Weighted clusters for the spin-1/2 XXZ model on the star lattice with centred triangles, J = (1, 1, 1), Δ = 2

Spins 1/2 sit on the infinite star lattice with centred triangles. Its 2D cell has eight sites (A1 to A6, B1, B2), and A6(0,−1) is A6 shifted by (0,−1) cells. Each cell's 15 bonds form three symmetry classes:
class 1, J₁ = 1: A1–A2, A1–A3, A2–A3, A4–A5, A4–A6, A5–A6 (making triangles)
class 2, J₂ = 1: A1–A6(0,−1), A2–A4, A3–A5(−1,0) (making dimers)
class 3, J₃ = 1: A1–B1, A2–B1, A3–B1, A4–B2, A5–B2, A6–B2 (spokes, making three-arm stars)
H = Σ J (SˣᵢSˣⱼ + SʸᵢSʸⱼ + Δ SᶻᵢSᶻⱼ) counts each bond once, with Δ = 2 and ħ = 1. Bound the ground-state energy per site, e.

Bounds are rounded outwards (lower ones down, upper ones up), and a tiny safety margin can shift even round values. Unless stated otherwise, gaps and percentages come from the printed numbers.

Let t₁, t₂, t₃ be the means of ⟨SˣSˣ + SʸSʸ⟩ over each class and z₁, z₂, z₃ those of ⟨SᶻSᶻ⟩ over each class. Then e = 0.75 t₁ + 0.375 t₂ + 0.75 t₃ + 1.5 z₁ + 0.75 z₂ + 1.5 z₃. One bond splits by its total Sᶻ, with levels −1, 0, 0.5. Term by term, e ≥ −(15/8) × 1 = −1.8750.

Any state bounds e from above. These repeat a unit along the given cell vectors, perhaps with commuting or disjoint gates on top, so that interval arithmetic can evaluate them on the infinite lattice.
optimized unit | repeated by | e ≤
eight unentangled spins | (1,0) (0,1) | −0.4375 + 10⁻⁶
eight spins with 15 commuting gates exp(−iθSᶻSᶻ), one a bond, in local axes | (1,0) (0,1) | −0.5599
one 16-site and one 8-site cluster | (1,0) (1,−3) | −0.5657
one 16-site and one 8-site cluster joined by four 4-site and one 2-site gate | (1,0) (1,−3) | −0.5861

For Anderson's cluster bound, spread one cell's total couplings, 6 for t₁, 3 for t₂, 6 for t₃, 12 for z₁, 6 for z₂ and 12 for z₃, over the matching terms in a cluster, to make an operator W. Averaged over its symmetry copies, ⟨W⟩ = 8e in the ground state, so e ≥ λ/8 for its lowest eigenvalue λ. The weights can be tuned, and other terms added with weights that cancel over equivalent places, since neither changes that average. These are six of 47 clusters tried with tuned weights, each the best trade-off of bound and simplicity in its size range, except IV, picked as a weaker contrast:
I, A1 with three of its four neighbours and two further sites: A1, B1, A2, A3, A4, A5(−1,0)
II, B1 with its three neighbours and three further sites: B1, A1, A2, A3, A4, A5(−1,0), A6(0,−1)
III, A1 with its four neighbours and five further sites: A1, B1, A6(0,−1), B2(0,−1), A2, A3, A4(0,−1), A5(0,−1), A4, A5(−1,0)
IV, B1 with its three neighbours and six further sites: B1, A1, A2, A3, A4, A5(−1,0), A6(0,−1), B2, B2(−1,0), B2(0,−1)
V, a class-2 bond with its six neighbours and four further sites: A1, A6(0,−1), B1, B2(0,−1), A2, A3, A4(0,−1), A5(0,−1), A4, A2(0,−1), A5(−1,0), A3(1,−1)
VI, A1 with its four neighbours and nine further sites: A1, B1, A6(0,−1), B2(0,−1), A2, A3, A4, A5(−1,0), B2, B2(−1,0), A5, A4(−1,0), A6, A6(−1,0)

The table has certified lower bounds on e, with the number of free weights in brackets. The gap is from a row's best bound to the best trial state's energy, relative to that energy's magnitude, 0.5861.
cluster | sites | bonds by class | equal weights | tuned weights | added pair terms | added four-site terms | gap | seconds
I | 6 | 3+2+3 | −0.6876 | −0.6420 (4) | −0.6419 (6) | −0.6417 (25) | 9.5% | 0.3
II | 7 | 3+3+3 | −0.6417 | none free | none free | none free | 9.5% | 0.1
III | 10 | 6+3+6 | −0.6754 | −0.6193 (14) | −0.6166 (28) | not run | 5.2% | 1
IV | 10 | 3+3+6 | −0.8083 | −0.6378 (2) | −0.6378 (4) | −0.6378 (6) | 8.8% | 0.5
V | 12 | 6+5+6 | −0.6402 | −0.6187 (6) | −0.6160 (14) | not run | 5.1% | 2
VI | 14 | 9+3+10 | −0.6746 | −0.6123 (20) | −0.6106 (64) | not run | 4.2% | 32
On VI, tuned weights close 70% of the gap from −0.6746 and added pair terms 1.9%.

Number the sites of V from 1 to 12. Each row's terms share its weight evenly.
for | terms | equal weight | mean in a ground state of that W | tuned weight
t₁ | 1–5, 1–6, 2–7, 2–8 | 4 | −0.012 | 4.93
t₁ | 5–6, 7–8 | 2 | −0.208 | 1.07
t₂ | 1–2 | 0.6 | −0.125 | 1.83
t₂ | 5–9, 6–11, 7–10, 8–12 | 2.4 | −0.338 | 1.17
t₃ | 1–3, 2–4 | 2 | −0.402 | 2.99
t₃ | 3–5, 3–6, 4–7, 4–8 | 4 | −0.033 | 3.01
z₁ | 1–5, 1–6, 2–7, 2–8 | 8 | −0.008 | 9.04
z₁ | 5–6, 7–8 | 4 | −0.158 | 2.96
z₂ | 1–2 | 1.2 | −0.114 | 4.2
z₂ | 5–9, 6–11, 7–10, 8–12 | 4.8 | −0.212 | 1.8
z₃ | 1–3, 2–4 | 4 | −0.218 | 4.92
z₃ | 3–5, 3–6, 4–7, 4–8 | 8 | −0.013 | 7.08
Equal weights let z₃ be −0.218 on 1–3 but −0.013 on the equivalent 3–5. Tuning gives these two terms the weights 2.5 and 1.8, and both means become −0.080 in a mixture of the tuned W's lowest states. For total Sᶻ = 0, 1, 2, 3, 4, W's lowest levels are −4.9494, −4.9375, −4.7415, −3.6403, −2.1763, and no other sector goes below the least of them. With these rounded weights, interval Cholesky factorization proves W ≥ −4.9495, so e ≥ −0.6187.

That optimum still tells apart operators that the lattice makes equivalent. Added terms equalize the sets (a), (b) and (c) in turn, each the best of up to four tried, using four of the eight further free weights.
set | added terms | mean just before its turn | weight
(a) | SˣSˣ + SʸSʸ on 1–10, 1–12, 2–9, 2–11 | −0.030 | 0.394
(a) | SˣSˣ + SʸSʸ on 9–11, 10–12 | −0.086 | −0.394
(b) | Sᶻ₁Sᶻ₁₀, Sᶻ₁Sᶻ₁₂, Sᶻ₂Sᶻ₉, Sᶻ₂Sᶻ₁₁ | −0.038 | 0.776
(b) | Sᶻ₉Sᶻ₁₁, Sᶻ₁₀Sᶻ₁₂ | −0.089 | −0.776
(c) | Sᶻ₁Sᶻ₇, Sᶻ₁Sᶻ₈, Sᶻ₂Sᶻ₅, Sᶻ₂Sᶻ₆ | 0.045 | −0.349
(c) | Sᶻ₁Sᶻ₉, Sᶻ₁Sᶻ₁₁, Sᶻ₂Sᶻ₁₀, Sᶻ₂Sᶻ₁₂ | 0.050 | 1.028
(c) | Sᶻ₅Sᶻ₁₁, Sᶻ₆Sᶻ₉, Sᶻ₈Sᶻ₁₀, Sᶻ₇Sᶻ₁₂ | 0.041 | −0.679
The twelve earlier weights are now 4.45, 1.55, 1.774, 1.226, 2.896, 3.104, 9.044, 2.956, 3.907, 2.093, 4.973, 7.027. With this rounding, W ≥ −4.9296, so e ≥ −0.6162, a gain of 0.0025. With unrounded weights, the three steps bring 43%, 34% and 23% of the gain. The table's −0.6160 comes from a separate certificate, with all 14 free weights tuned to seven decimals.

The best lower bound is the table's entry for VI with added pair terms, whose certificate isn't printed. So −0.6106 ≤ e ≤ −0.5861, which is 0.1486 to 0.1731 below the unentangled state's −0.4375. Diagonalizing 16 sites with periods (1,0) (1,−2) gives an uncertified −0.6190, which the lower bound rules out for the infinite lattice.
uncertified mean | optimum of cluster VI | best trial state | difference × coefficient in e
t₁ | −0.0733 | −0.0632 | 0.0076
t₂ | −0.2644 | −0.1867 | 0.0291
t₃ | −0.1453 | −0.1440 | 0.0010
z₁ | −0.0586 | −0.0681 | −0.0143
z₂ | −0.1874 | −0.1882 | −0.0006
z₃ | −0.0793 | −0.0783 | 0.0015
The last column adds up to 0.0243, which differs from cluster VI's gap of 0.0245 owing to rounding.

Retuning cluster V, without added terms, at other values of Δ gives these bounds, beside some of its uncertified means:
Δ | e ≥ | z₁ | z₂ | z₃
0.5 | −0.3827 | −0.04 | −0.14 | −0.07
1 | −0.4548 | −0.05 | −0.16 | −0.08
1.5 | −0.5339 | −0.05 | −0.18 | −0.08
2.5 | −0.7083 | −0.06 | −0.20 | −0.08
3 | −0.8017 | −0.07 | −0.21 | −0.08
4 | −0.9963 | −0.07 | −0.22 | −0.08
Used as a trial state at another Δ, the original ground state has energy e + (0.75 z₁ + 0.375 z₂ + 0.75 z₃)(Δ − 2), which can't be below that row's bound. Since e ≤ −0.5861, Δ = 4 gives 0.75 z₁ + 0.375 z₂ + 0.75 z₃ ≥ (−0.9963 + 0.5861)/2 ≥ −0.206 and Δ = 0.5 gives 0.75 z₁ + 0.375 z₂ + 0.75 z₃ ≤ (−0.3827 + 0.5861)/(−1.5) ≤ −0.135.